Moment hierarchy for the spin-1/2 Heisenberg model on the square-octagon lattice with the short diagonals of its octagons, J = (1, 1, 1)

Spins 1/2 sit on the infinite square-octagon lattice with the short diagonals of its octagons. Its 2D cell has four sites (A1 to A4), and A4(1,0) is A4 shifted by (1,0) cells. Each cell's 14 bonds form three symmetry classes:
class 1, J₁ = 1: A1–A2, A1–A4(1,0), A2–A3, A3–A4(1,0) (making squares)
class 2, J₂ = 1: A1–A3(0,−1), A2–A4 (making dimers)
class 3, J₃ = 1: A1–A2(1,0), A1–A2(0,−1), A1–A4, A1–A4(1,−1), A2–A3(−1,0), A2–A3(0,−1), A3–A4, A3–A4(1,1) (short diagonals, making separate nets)
H = Σ J Sᵢ·Sⱼ counts each bond once, with ħ = 1. Bound the ground-state energy per site, e.

Bounds and proved ranges are rounded outwards (lower ends down, upper ends up), and a tiny safety margin can shift even round values. Gaps and percentages come from the printed numbers.

Let c₁, c₂, c₃ be the means of ⟨S·S⟩ over each class. Then e = c₁ + 0.5 c₂ + 2c₃. Squares give a first bound. Their four-spin terms cancel by S×S = iS, and an unbonded pair is given its extreme S·S.
Let S be A1's spin, and L₁ the sum over A2, A4(1,0), L₂ the spin of A3(0,−1) and L₃ the sum over A2(1,0), A2(0,−1), A4, A4(1,−1). For U = −3.7 S − 0.5 L₁ − 0.4 L₂ − 0.5 L₃ + iS×(0.9 L₁ + 0.7 L₂ + L₃) and V = 1.8 + S·(0.9 L₁ + 0.7 L₂ + L₃),
  0 ≤ U†·U + V² = 13.5075 + 11.89 S·L₁ + 9.61 S·L₂ + 12.7 S·L₃ + 0.8575 L₁² + 1.345 L₁·L₂ + 1.85 L₁·L₃ + 0.5275 L₂² + 1.45 L₂·L₃ + L₃².
On average S·L₁ = 2c₁, S·L₂ = c₂, S·L₃ = 4c₃, L₁² ≤ 2, L₁·L₂ = 2c₃, L₁·L₃ ≤ 1.5 + 2c₂, L₂² = 0.75, L₂·L₃ ≤ 0.5 + 2c₁ and L₃² ≤ 6, so 26.68 c₁ + 13.31 c₂ + 53.49 c₃ ≥ −25.118125.
Multiplying by 0.03739 gives e ≥ −0.93917 + R, with the remainder R = 0.00244 c₁ + 0.00234 c₂ + 0.000009 c₃ (rounded away from zero). Since c₁ ≥ −3/4, c₂ ≥ −3/4 and c₃ ≥ −3/4, R ≥ −0.0036. So e ≥ −0.9428.

Any state bounds e from above. These repeat a unit along the given cell vectors, perhaps with commuting or disjoint gates on top, so that interval arithmetic can evaluate them on the infinite lattice.
optimized unit | repeated by | e ≤
four unentangled spins | (1,0) (0,1) | −0.625 + 10⁻⁶
four spins with 14 commuting gates exp(−iθSᶻSᶻ), one a bond, in local axes | (1,0) (0,1) | −0.7683
one 16-site cluster | (2,−2) (1,1) | −0.7280
one 16-site cluster joined by three 4-site gates | (2,0) (1,−2) | −0.7706

The matrix ⟨P†Q⟩ over any list of operators is positive semidefinite in every state. A ground state averaged over symmetries keeps its energy, so entries can be equated under translations and 8 point operations, and many vanish or coincide by spin symmetries and time reversal. Optimizing over the remaining entries, or moments, is a semidefinite program, whose dual certificate is verified in interval arithmetic. The list is centred on A1, with 1 included, and reach is the sum of an operator's sites' distances from the centre, in bonds. For example, with A1, A2, A3(0,−1) as sites 0 to 2, the matrix's real part, summed over components, includes
P \ Q | S₀ | S₁ | S₂ | iS₀×S₁ | iS₀×S₂
S₀ | 3/4 | c₁ | c₂ | −c₁ | −c₂
S₁ | c₁ | 3/4 | c₃ | c₁ | 0
S₂ | c₂ | c₃ | 3/4 | 0 | c₂
iS₀×S₁ | −c₁ | c₁ | 0 | 3/8 − (1/2)c₁ | (1/2)c₃
iS₀×S₂ | −c₂ | 0 | c₂ | (1/2)c₃ | 3/8 − (1/2)c₂

rung | operators added (how many) | moments | e ≥ | relative gap to −0.7706 | uncertified c₁, c₂, c₃ | seconds
1 | Sᵢ to reach 1 (8) | 11 | −1.8751 | 143% | −0.750, 0.750, −0.750 | <0.1
2 | Sᵢ to reach 2 (24) | 32 | −1.8751 | 143% | −0.750, 0.750, −0.750 | <0.1
3 | Sᵢ·Sⱼ on bonds to reach 4 (57) | 202 | −1.0982 | 43% | −0.305, 0.218, −0.451 | <0.1
4 | Sᵢ×Sⱼ on bonds to reach 3 (43) | 452 | −0.8594 | 12% | −0.310, 0.217, −0.329 | 0.2
5 | rank-2 SᵢSⱼ on bonds to reach 3 (43) | 452 | −0.8594 | 12% | −0.310, 0.217, −0.329 | 0.3
6 | products of spins two steps apart to reach 2 (93) | 1303 | −0.8352 | 8.4% | −0.304, 0.210, −0.318 | 2
7 | three-spin products to reach 2 (84) | 1303 | −0.8324 | 8.0% | −0.305, 0.214, −0.317 | 2
8 | Sᵢ to reach 4 (80); Sᵢ×Sⱼ on bonds to reach 4 (57); rank-2 SᵢSⱼ on bonds to reach 4 (57); three-spin products to reach 3 (236) | 4238 | −0.8221 | 6.7% | −0.302, 0.214, −0.313 | 33
Rank 2 is the symmetric traceless part of the tensor product, and pairs two steps apart get all three products. Three-spin products live on connected triples, as Sᵢ(Sⱼ·Sₖ) and Sᵢ·(Sⱼ×Sₖ). The levels of a four-arm star require 2c₁ + 2c₃ ≥ −1.5, but rungs 1, 2 and 3 have −3.000, −3.000 and −1.512. Rung 4 has −1.278.

Starting from rung 7's −0.8324, each group of operators is either dropped or extended by one shell, and the extensions' gains were used to choose rung 8:
operators | e ≥ if dropped | next reach (how many) | moments | e ≥ if extended
Sᵢ | −0.8466 | 3 (48) | 1625 | −0.8280
Sᵢ·Sⱼ on bonds | −0.8329 | 5 (111) | 1806 | −0.8320
Sᵢ×Sⱼ on bonds | −0.8451 | 4 (57) | 1523 | −0.8321
rank-2 SᵢSⱼ on bonds | −0.8324 | 4 (57) | 1523 | −0.8324
products of spins two steps apart | −0.8459 | 3 (177) | 1855 | −0.8314
three-spin products | −0.8352 | 3 (236) | 2206 | −0.8282
Dropping Sᵢ costs most, 0.0142 or 23% of that rung's gap. Of the extensions that were run, that of Sᵢ gains most, 0.0044 or 7.1% of that rung's gap. Adding Sᵢ·Sⱼ on bonds gained 0.7769 at first, but only 0.0005 of that is lost by dropping them now.

Rung 8 raises the −0.9428 worked out above to −0.8221, with a separate certificate that isn't printed. So −0.8221 ≤ e ≤ −0.7706, which is 0.1456 to 0.1971 below the unentangled state's −0.625. Diagonalizing 20 sites with periods (2,−1) (1,2) gives an uncertified −0.8417, which the lower bound rules out for the infinite lattice. Minimizing and maximizing a mean under rung 7 and e ≤ −0.7706 bounds it too.
symmetry-averaged mean | rung 8, uncertified | best trial state | proved range
c₁ | −0.302 | −0.308 | −0.424 to −0.090
c₂ | 0.214 | 0.223 | ≥ −0.029
c₃ | −0.313 | −0.287 | −0.353 to −0.220
S·S on A1–A3 (2 steps) | 0.228 | not run | ≥ 0.095
S·S on A1–A1(1,0) (2 steps) | 0.203 | not run | ≥ 0.030
S·S on A1–A2(−1,0) (3 steps) | −0.201 | not run | −0.320 to −0.007
S·S on A1–A4(0,1) (3 steps) | −0.193 | not run | not run
S·S on A1–A3(0,1) (4 steps) | 0.199 | not run | not run

At other values of J₃, rung 7 and a state with commuting gates, its repeating unit and angles chosen afresh for each row, give these bounds, beside the rung's uncertified means:
J₃ | e ≥ | e ≤ | relative gap | c₁ | c₂ | c₃ | S·S on A1–A3
0.25 | −0.5110 | −0.4223 | 21% | −0.48 | −0.10 | 0.03 | 0.23
0.5 | −0.5509 | −0.4943 | 11% | −0.43 | 0.16 | −0.20 | 0.24
0.75 | −0.6794 | −0.6227 | 9.1% | −0.35 | 0.22 | −0.29 | 0.23
1.25 | −0.9943 | −0.9202 | 8.1% | −0.27 | 0.21 | −0.33 | 0.23
1.5 | −1.1607 | −1.0750 | 8.0% | −0.25 | 0.20 | −0.34 | 0.22
2 | −1.5005 | −1.3887 | 8.1% | −0.22 | 0.18 | −0.34 | 0.22